Temple and Schur bounds for Cr₆ as a closed ladder of 3 rungs with crossed diagonals

All 6 sites are Cr³⁺ (s = 3/2). H = Σ J Sᵢ·Sⱼ over 15 bonds (model values, cm⁻¹):
J = 16 on 1–2, 1–3, 1–5, 1–6, 2–3, 2–6, 3–4, 3–5, 4–5, 4–6, 5–6
J = 14 on 2–4
J = 10 on 2–5, 3–6
J = 9 on 1–4
Bound E(S), the lowest energy of total spin S, and find the ground state's spin.

Bounds are rounded outwards (lower ones down, upper ones up), and the terms of Schur's sum are rounded up. Errors and differences come from the printed numbers.

With S(…) summing spins, H is H₀ = 9 S₁·S₄ + 10 S₃·S₆ + 16 S(1,4)·S(3,6) + 10 S₂·S₅ + 16 S(1,3,4,6)·S(2,5) plus V = −2 S₂·S₄. If S(1,4), S(3,6), S(1,3,4,6) and S(2,5) have spins a, b, c and d, H₀ has Kambe's levels ε = −3.5 a(a+1) − 3 b(b+1) − 3 d(d+1) + 8 S(S+1) − 108.75. Also −2 S₂·S₄ ≥ −2×(3/2)×(3/2) = −4.5.

By Weyl, a sector's nth level is at least its nth ε − 4.5; ρ is this bound for n = 2. Its first Kambe state has ⟨H⟩ = η ≥ E, where each bond of V adds J × projection factors × the dot product of the groups it joins. V's squared elements w to other states follow from 6j symbols, and only nonzero ones are listed. Temple gives E ≥ η − Σw/(ρ − η) if η < ρ. The Schur complement gives E ≥ L if L < ρ and Σ w/(ε − 4.5 − L) ≤ η − L.

S = 0, 34 multiplets: (a, b, c, d) = (3, 3, 3, 3) at ε = −222.75, (3, 3, 2, 2) at −204.75, (3, 2, 3, 3) at −204.75, (2, 3, 3, 3) at −201.75, …
  η = −222.75 − 2×(1/2)×(1/4)×(−12) = −219.75, and ρ = −209.25.
  To (3, 3, 2, 2) at −204.75: w = 2²×9/8 = 4.5
  To (2, 3, 3, 3) at −201.75: w = 2²×9/8 = 4.5
  To (2, 3, 2, 2) at −183.75: w = 2²×27/80 = 1.35
  Temple: E ≥ −219.75 − 10.35/10.5 ≥ −220.736.
  Schur: L = −220.508 works, as 4.5/11.258 + 4.5/14.258 + 1.35/32.258 ≤ 0.3998 + 0.3157 + 0.0419 = 0.7574 ≤ 0.758.

S = 1, 90 multiplets: (a, b, c, d) = (3, 3, 2, 3) at ε = −206.75, (3, 3, 3, 3) at −206.75, (3, 3, 4, 3) at −206.75, (3, 3, 1, 2) at −188.75, …
  η = −206.75 − 2×(1/2)×(1/4)×(−8) = −204.75. The lowest ε is degenerate, so Weyl's E ≥ −211.25 stands.

Diagonalization certifies −220.29614 ≤ E(0) ≤ −220.29613. Errors from that upper end, relative to η − E ≈ −219.75 + 220.29613 = 0.54613, with Schur and Ritz keeping the lowest Kambe states exactly:
  Weyl: ≥ −227.25 (1273%)
  Temple: ≥ −220.736 (81%)
  1 state: ≥ −220.508 (39%), ≤ −219.75 (100%)
  3 states: ≥ −220.375 (14%), ≤ −220.018 (51%)
  6 states: ≥ −220.3050 (1.6%), ≤ −220.229 (12%)
  10 states: ≥ −220.3036 (1.4%), ≤ −220.232 (12%)
  17 states: ≥ −220.29621 (0.015%), ≤ −220.29522 (0.17%)

For other spins Weyl gives E(2) ≥ −179.25 from (3, 3, 1, 3), E(3) ≥ −131.25 from (3, 3, 0, 3), E(4) ≥ −67.25 from (3, 3, 1, 3), and no less for the rest. So S = 0 is lowest, by between −211.25 + 220.29613 = 9.04613 and −204.75 + 220.29614 = 15.54614 cm⁻¹.